⁵⁹Ni in the f7/2–p3/2 shell model with a Gaussian force, spin 1/2

⁵⁹Ni is modelled as eight protons and eleven neutrons outside an inert ⁴⁰Ca core, in the finite basis of the orbits 0f7/2 and 1p3/2 at ε = 0 and 2.1 MeV. They interact only through the force v exp(−r₁₂²/(0.8 b)²), for oscillator orbitals of length b, with v = −40, −40, 0 and 0 MeV in triplet-even, singlet-even, triplet-odd and singlet-odd states. Bound E, the lowest of the 31 levels with spin I = 1/2.

Bounds are rounded outwards (lower ones down, upper ones up). Gaps come from the printed numbers, and each set of other percentages is rounded to sum to 100%, counting any unlisted rest.

Diagonal elements of the interaction V, in MeV:
f7/2–f7/2, J = 0…7: −1.91, −1.08, −0.66, −0.68, −0.33, −0.67, −0.22, −1.55
f7/2–p3/2, J = 2…5: −0.66, −0.76, −0.25, −1.48 (T = 0) and −0.97, −0.11, −0.35, 0 (T = 1)
p3/2–p3/2, J = 0…3: −1.57, −0.97, −0.46, −1.38
Between J = 0 pairs in f7/2, p3/2, V ≈ [−1.91, −0.68; −0.68, −1.57].

Average over all determinants of protons (f7/2)⁸, neutrons (f7/2)⁸ (p3/2)³. Pair counts times means of the unrounded V, isospin 0 then 1, are 36·(−1.0732) + 84·(−0.3950) for f7/2–f7/2, 12·(−0.8471) + 36·(−0.2742) for f7/2–p3/2 and 3·(−0.6453) for p3/2–p3/2. With Σε = 6.3, this centroid, taken without regard to spin, is −87.49.

H is the sum over 171 pairs of V + (ε₁ + ε₂)/18, whose lowest eigenvalues, with their (J, T), are at least −2.363 (0, 1), −1.655 (5, 0), −1.549 (7, 0) and −1.510 (3, 0). So E ≥ 171·(−2.363) ≥ −404.08. By Sasaki's bound one pair state holds at most (19 − 1)/2 = 9 pairs, so filling the multiplets gives E ≥ 27·(−2.363) + 99·(−1.655) + 45·(−1.549) ≥ −297.36.

Minimizing ⟨H⟩ over two-body density matrices that obey necessary conditions gives a lower bound. Coupled to good angular momentum, the matrix has 30 entries, with ⟨I²⟩ = 3/4 and ⟨T²⟩ ≥ 15/4. D, Q and G require ⟨O†O⟩ ≥ 0 for O = aa, a†a† and a†a, and T1 and T2 require ⟨O†O + OO†⟩ ≥ 0 for a†a†a† and a†a†a, in blocks labelled by the rank and isospin of O. Where a row's optimum clearly violates a block not yet imposed, one is named. The last row gives up isospin averaging, to fix exactly Z = 8 valence protons.
conditions | blocks, largest size | E ≥ | gap | violated eigenvalue | time
D | 12, 3 | −307.13 | 9090% | G(1, 0): −23 | 20 ms
DQ | 24, 3 | −96.71 | 466% | G(1, 0): −1.2 | 30 ms
DG | 28, 4 | −92.13 | 279% | Q(4, 0): −0.21 | 40 ms
DQG | 40, 4 | −89.24 | 160% | T2(1/2, 1/2): −0.040 | 30 ms
+T1 | 58, 12 | −89.24 | 160% | T2(1/2, 1/2): −0.041 | 90 ms
+T2 | 79, 34 | −88.78 | 141% | – | 0.3 s
+sharp Z | 86, 68 | −87.48 | 88% | – | 2 s
From above, diagonalization (579 states, 0.8 s) gives −85.33. So −87.48 ≤ E ≤ −85.33 MeV, with the lower bound from the +sharp Z row, whose own certificate isn't printed. Gaps to that upper bound are shares of 2.44 MeV, the depth of V's lowest eigenvalue.

In the trial state, the DQG certificate's squares make up its gap of 3.91 MeV (G 67%, Q 33%). Of its 16 G blocks, these matter most. Listed, from unrounded values, are the lowest eigenvalue at the DQ optimum, the MeV lost if the block is dropped, its squares' value in the trial state, and the main transitions in its leading square.
block | eigenvalue | loss | value | transitions
(3, 0) | −1.18 | 1.2 | 1.24 | 82% p3/2→p3/2, 11% f7/2→f7/2, 7% p3/2→f7/2
(5, 0) | −0.31 | 0.045 | 0.11 | 86% p3/2→f7/2, 10% f7/2→f7/2
(2, 0) | −0.31 | 0.041 | 0.31 | 88% p3/2→f7/2, 7% f7/2→p3/2, 4% p3/2→p3/2
(7, 0) | −0.07 | 0.023 | 0.61 | 100% f7/2→f7/2
(1, 0) | −1.18 | 0.011 | 0.09 | 100% p3/2→p3/2

The orbits' occupations (uncertified), and the number of pairs in the fullest J = 0 isotriplet:
optimum | f7/2 | p3/2 | pairs
DQ | 14.15 | 4.85 | 8.81
DQG | 15.41 | 3.59 | 3.32
+T1 | 15.39 | 3.61 | 3.33
+T2 | 15.67 | 3.33 | 3.09
diagonalization | 14.80 | 4.20 | 2.58

The lowest level of each of these spins, with the same H, has these two lower bounds and upper bound:
I | DQG | +T2, proton number fixed exactly | E ≤
1/2 | −89.24 | −87.48 | −85.33
3/2 | −89.15 | −87.85 | −87.79
5/2 | −88.98 | −87.68 | −85.29
7/2 | −88.68 | −87.33 | −85.64
9/2 | −88.27 | −86.82 | −84.96
11/2 | −87.71 | −86.17 | −85.25
13/2 | −87.01 | −85.40 | −84.30
Above the I = 3/2 level, I = 7/2 lies at 0.46 to 2.21, I = 1/2 lies at 0.31 to 2.52 and I = 5/2 lies at 0.11 to 2.56 MeV, and I = 9/2, 11/2 and 13/2 lie above it too.